Lattice gas on the fcc lattice of corners and face centres, with V₁, V₁′, V₂, V₂″ and ε_B

The infinite fcc lattice of corners and face centres consists of the integer points (x, y, z) with no odd coordinate (type A) or two (type B), with metric R² = x² + y² + z². Each site has an occupation n = 0 or 1, and H = Σ V nᵢnⱼ, counting each pair once, with couplings labelled by symmetry class. A particle also costs ε_B on type B.

class | R² | example | pairs per site
1 | 2 | (0,0,0) to (1,1,0), A–B | 3
1′ | 2 | (1,1,0) to (1,0,1), B–B | 3
2 | 4 | (−1,1,0) to (1,1,0), B–B, ends share 2 class-1 neighbours | 3/2
2″ | 4 | (0,1,1) to (2,1,1), B–B, ends share no class-1 neighbours | 3/4

Bound the least energy per site E₀ at each density θ from 0 to 1, for (V₁, V₁′, V₂, V₂″, ε_B) = (3, 1, 1, −1, 0) and (6, 4, 4, −4, 1).

With spatial averages θ = ⟨n⟩ and P = ⟨nᵢnⱼ⟩, the energy per site is E = 3V₁P₁ + 3V₁′P₁′ + (3/2)V₂P₂ + (3/4)V₂″P₂″ + (3/4)ε_B θ_B. An inequality that holds in every state of a small cluster can be averaged over all the cluster's symmetry images. That makes it a linear constraint on these moments in any configuration, periodic or not. Below, a, b, c, … are the values on a cluster's sites, in order, and brackets give the classes of their pairs. Coexisting domains of two structures attain the chord between their points (θ, E). Kanamori's method proves a chord to be E₀ by writing E minus the chord as a sum of nonnegative terms. Overall θ = (θ_A + 3θ_B)/4.

For (3, 1, 1, −1, 0), E = 9P₁ + 3P₁′ + (3/2)P₂ − (3/4)P₂″. A search of periodic cells suggests these structures, with moments (θ_A, θ_B, P₁, P₁′, P₂, P₂″):
I: the empty lattice; (0, 0, 0, 0, 0, 0); θ = 0, E = 0
II: particles only at (3,3,0), (0,1,1), (2,1,1), (3,3,2), (1,0,3), (1,2,3), with periods (4,0,0), (0,4,0), (0,0,4) (32-site cell, space group Pm-3n); (0, 1/4, 0, 0, 0, 1/4); θ = 3/16, E = −3/16
III: particles only at (1,3,0), (1,0,1), (0,1,1), (1,2,1), (1,3,2), (0,1,3), with periods (2,0,2), (2,0,−2), (0,4,0) (16-site cell, space group P4₂/mcm); (0, 1/2, 0, 1/6, 1/6, 1/2); θ = 3/8, E = 3/8
IV: vacancies only at (0,0,0), (2,0,0), (0,2,0), (2,2,0), (3,3,0), (0,1,1), (2,1,1), (0,0,2), (2,0,2), (0,2,2), (2,2,2), (3,3,2), (1,0,3), (1,2,3), with periods (4,0,0), (0,4,0), (0,0,4) (32-site cell, space group Pm-3n); (0, 3/4, 0, 1/2, 1/2, 3/4); θ = 9/16, E = 27/16
V: vacancies on type A and particles on type B; (0, 1, 0, 1, 1, 1); θ = 3/4, E = 15/4
VI: the full lattice; (1, 1, 1, 1, 1, 1); θ = 1, E = 51/4

On the pair a (0,1,1), b (2,1,1) [types BB; in class 2″], L₁ = ⟨a(1−b)⟩ = θ_B − P₂″ ≥ 0.
Chord I–II is exact, as E + θ = (3/4)L₁ + (1/4)θ_A + 9P₁ + 3P₁′ + (3/2)P₂ ≥ 0.
On the 5-site cluster a (1,0,−1), b (1,−1,0), c (0,0,0), d (1,1,0), e (1,0,1) [types BBABB; ac, bc, cd, ce in class 1; ab, ad, be, de in 1′; ae, bd in 2], the integer N = a+b+c+d+e has ⟨N⟩ = θ_A + 4θ_B and ⟨N²⟩ = θ_A + 4θ_B + 8P₁ + 8P₁′ + 4P₂, so (N−1)(N−2) ≥ 0 gives L₂ = 1 − θ_A − 4θ_B + 4P₁ + 4P₁′ + 2P₂ ≥ 0.
Chord II–III is exact, as E − (3θ − 3/4) = (3/4)L₁ + (3/4)L₂ + 6P₁ ≥ 0.
On the sites of L₂, N = a+b+2c+d+e has ⟨N⟩ = 2θ_A + 4θ_B and ⟨N²⟩ = 4θ_A + 4θ_B + 16P₁ + 8P₁′ + 4P₂, so (N−2)(N−3) ≥ 0 gives L₃ = 3 − 3θ_A − 8θ_B + 8P₁ + 4P₁′ + 2P₂ ≥ 0.
Chord III–IV is exact, as E − (7θ − 9/4) = (3/4)L₁ + (3/4)L₃ + (1/2)θ_A + 3P₁ ≥ 0.
On (−1,1,0), (1,1,0) [types BB; in class 2], L₄ = ⟨(1−a)(1−b)⟩ = 1 − 2θ_B + P₂ ≥ 0.
On (0,0,0), (1,1,0), (1,0,1) [types ABB; ab, ac in 1; bc in 1′], (a+b+c−1)(a+b+c−2) ≥ 0 gives L₅ = 1 − θ_A − 2θ_B + 2P₁ + P₁′ ≥ 0.
Chord IV–V is exact, as E − (11θ − 9/2) = (3/4)L₁ + (3/2)L₄ + 3L₅ + (1/4)θ_A + 3P₁ ≥ 0.
On (0,0,0), (1,1,0) [types AB; in class 1], L₆ = ⟨(1−a)(1−b)⟩ = 1 − θ_A − θ_B + P₁ ≥ 0.
On (1,1,0), (1,0,1) [types BB; in class 1′], L₇ = ⟨(1−a)(1−b)⟩ = 1 − 2θ_B + P₁′ ≥ 0.
Chord V–VI is exact, as E − (36θ − 93/4) = (3/2)L₄ + 9L₆ + 3L₇ + 9(1 − θ_B) + (3/4)(1 − P₂″) ≥ 0.

So at chemical potential μ the ground state has θ = 3/16 for −1 < μ < 3, θ = 3/8 for 3 < μ < 7, θ = 9/16 for 7 < μ < 11 and θ = 3/4 for 11 < μ < 36. A linear program at fixed θ also bounds E₀, starting from the range that the one-site moments leave each term alone (Fréchet's inequalities). The table gives its bound at the θ of II, III, IV and V as larger clusters are admitted, and the worst gap there, relative to the 219/64 by which V beats a random arrangement with the same θ, which has E = 459/64.

θ | 3/16 | 3/8 | 9/16 | 3/4 | gap
each term alone (Fréchet) | −3/16 | −3/8 | 21/32 | 15/4 | 30%
plus L on ≤ 3 sites | −3/16 | −3/8 | 27/16 | 15/4 | 22%
plus L on ≤ 5 sites | −3/16 | 3/8 | 27/16 | 15/4 | 0

For (6, 4, 4, −4, 1), E = (3/4)θ_B + 18P₁ + 12P₁′ + 6P₂ − 3P₂″. The candidates are:
I: θ = 0, E = 0
II: θ = 3/16, E = −9/16
VII: particles on type A and vacancies on type B; (1, 0, 0, 0, 0, 0); θ = 1/4, E = 0
III: θ = 3/8, E = 15/8
IV: θ = 9/16, E = 117/16
V: θ = 3/4, E = 63/4
VI: θ = 1, E = 135/4

Chord I–II is exact, as E + 3θ = 3L₁ + (3/4)θ_A + 18P₁ + 12P₁′ + 6P₂ ≥ 0.
Chord II–VII is exact, as E − (9θ − 9/4) = 3L₁ + (9/4)L₂ + 9P₁ + 3P₁′ + (3/2)P₂ ≥ 0.
Chord VII–III is exact, as E − (15θ − 15/4) = 3L₁ + (21/8)L₂ + (3/8)L₃ + (9/2)P₁ ≥ 0.
On the sites of L₂, N = a+b+c+d+e has ⟨N⟩ = θ_A + 4θ_B and ⟨N²⟩ = θ_A + 4θ_B + 8P₁ + 8P₁′ + 4P₂, so (N−2)(N−3) ≥ 0 gives L₈ = 3 − 2θ_A − 8θ_B + 4P₁ + 4P₁′ + 2P₂ ≥ 0.
Chord III–IV is exact, as E − (29θ − 9) = 3L₁ + (5/4)L₃ + (7/4)L₈ + P₁ ≥ 0.
On the tetrahedron a (1,−1,0), b (0,0,0), c (1,1,0), d (1,0,1) [types BABB; ab, bc, bd in 1; ad, cd in 1′; ac in 2], N = a+b+c+d has ⟨N⟩ = θ_A + 3θ_B and ⟨N²⟩ = θ_A + 3θ_B + 6P₁ + 4P₁′ + 2P₂, so (N−2)(N−3) ≥ 0 gives L₉ = 3 − 2θ_A − 6θ_B + 3P₁ + 2P₁′ + P₂ ≥ 0.
Chord IV–V is exact, as E − (45θ − 18) = 3L₁ + 6L₉ + (3/4)θ_A ≥ 0.
Chord V–VI is exact, as E − (72θ − 153/4) = (3/4)L₁ + 6L₄ + 18L₆ + 12L₇ + (9/4)(1 − P₂″) ≥ 0.
So θ = 3/16 for −3 < μ < 9, θ = 1/4 for 9 < μ < 15, θ = 3/8 for 15 < μ < 29, θ = 9/16 for 29 < μ < 45 and θ = 3/4 for 45 < μ < 72.

The searches whose results were kept took 0.7 s.